Two-orbital bosons with pair exchange on the simple orthorhombic lattice at filling 1

Each site of the infinite simple orthorhombic lattice holds any number of bosons a and b, with n = n_a + n_b. A site has 2 a-axis bonds, 2 b-axis bonds and 2 c-axis bonds.
H = −Σ_a-axis K_ij − 2 Σ_b-axis K_ij − ½ Σ_c-axis K_ij + Σ u_i, with K_ij = a_i†a_j + b_i†b_j + h.c. and u = 3n(n − 1) − ½(a†² + b†²)(a² + b²).
Bound e, the lowest energy per site at mean density ⟨n⟩ = 1.

Bounds and percentage ranges are rounded outwards (lower ends down, upper ends up). Gaps and other percentages come from the printed numbers.

Anderson's bound writes H as a sum of overlapping cluster Hamiltonians h, each at least its lowest level. A chemical potential handles the density: replacing u by v = u + 2.4n shifts e by 2.4. Each h conserves N = Σ n, so small N can be diagonalized (levels at or near the minimum are rounded down, to certified floors). For the tail of large N, h is bounded by a sum of one-site floors, since ±K_ij ≤ n_i + n_j, and (a†² + b†²)(a² + b²) ≤ n² gives u ≥ −3n + (5/2)n².
An a-axis bond has h = −K₁₂ + (1/7)(v₁ + v₂). On |b, b⟩, |a, b⟩, |a, a⟩, |b², 0⟩, |ab, 0⟩, |a², 0⟩ (symmetrized) it is [24/35, 0, 0, −2, 0, 0; 0, 24/35, 0, 0, −2, 0; 0, 0, 24/35, 0, 0, −2; −2, 0, 0, 1.4, 0, −1/7; 0, −2, 0, 0, 54/35, 0; 0, 0, −2, −1/7, 0, 1.4]. For N = 0…4 the lowest levels are 0, −0.657, −1.0489, −1.046, −0.762. For whole n the floor is (5/14)n² − (38/35)n ≥ 0.7n − 15/7 on each end, so h ≥ 0.7N − 30/7, which is at least −0.7858 from N = 5 on.
A b-axis bond has 2 times the h of an a-axis bond.
A c-axis bond has 1/2 times the h of an a-axis bond.
So e ≥ −2.4 − 1.0489 − 2.0978 − 0.5245 ≥ −6.072.

Trial states bound e from above. The best Gutzwiller product of one-site states that was found has probabilities P(0), P(1), … ≈ 0.286, 0.470, 0.205, 0.036, 0.003, <0.001, … with a condensate amplitude of 0.97. From its unrounded amplitudes, on-site energy 1.62 and hopping −6.651 give e ≤ −5.031. Products of clusters of 2 sites, holding 1/2 of the b-axis bonds, give −5.051.

In the table, a cluster's bonds first have equal weights within a class, each with its share of its ends. Then each u, n and bond gets its own weight. The chemical potential is optimized for every entry. Sectors up to the listed N are certified one by one, on symmetric states, which hold the lowest level by Perron–Frobenius. Gaps from the reweighted bounds to −5.051 are relative to T = 6.65, the size of the hopping energy in the cluster product.
clusters | sites | N ≤ | states in the largest sector | e ≥ (equal) | e ≥ (reweighted) | gap | seconds
bonds | 2, 2, 2 | 18 | 670 | −6.072 | −6.072 | 15% | 1
pairs of adjacent bonds of one class | 3, 3, 3 | 8 | 671 | −5.655 | −5.647 | 9.0% | 1
4-rings | 4, 4, 4 | 10 | 4904 | −5.561 | −5.531 | 7.2% | 2

Once averaged over the lattice's symmetries, a state has the same ⟨n⟩, ⟨u⟩ and ⟨K⟩ throughout each class, and reweighting exploits that. The optimum of the equally weighted 4-rings has these uncertified averages (leaving out a cluster whose bonds' best weights are nearly 0, where any missing share lies):
part | averages | its best share of the class's u or K
α: 4 sites of degree 2 | ⟨n⟩ = 1.00, ⟨u⟩ = 1.239 | 0.67
2 a-axis bonds α–α | ⟨K⟩ = 1.90 | 1.00
2 b-axis bonds α–α | ⟨K⟩ = 1.96 | 0.67
β: 4 sites of degree 2 | ⟨n⟩ = 1.00, ⟨u⟩ = 1.189 | 0.33
2 b-axis bonds β–β | ⟨K⟩ = 1.97 | 0.33
2 c-axis bonds β–β | ⟨K⟩ = 1.81 | 0.99
After reweighting, ⟨u⟩ = 1.256 on sites, ⟨K⟩ = 1.93 on a-axis bonds, ⟨K⟩ = 1.95 on b-axis bonds and ⟨K⟩ = 1.93 on c-axis bonds. Leaving the weights of n, of u or of the bonds unoptimized gives −5.545, −5.554 or −5.560. With all weights free, also making equivalent sites agree on every P(n) up to n = 4 adds nothing visible. Thus −5.531 ≤ e ≤ −5.051, and the Gutzwiller bound is too high by 0.30% to 7.6% of T.

With the hopping scaled by s, using reweighted pairs of adjacent bonds of one class:
s | e ≥ | Gutzwiller e ≤
1/4 | −0.778 | −0.420
1/2 | −2.297 | −1.811
3/4 | −3.951 | −3.388
5/4 | −7.362 | −6.707
3/2 | −9.087 | −8.402
2 | −12.555 | −11.826
As e is concave in s, the true hopping energy at s = 1 is at least (−12.555 + 5.051)/1 = −7.504 and at most (−5.051 + 0.778)/0.75 < −5.697.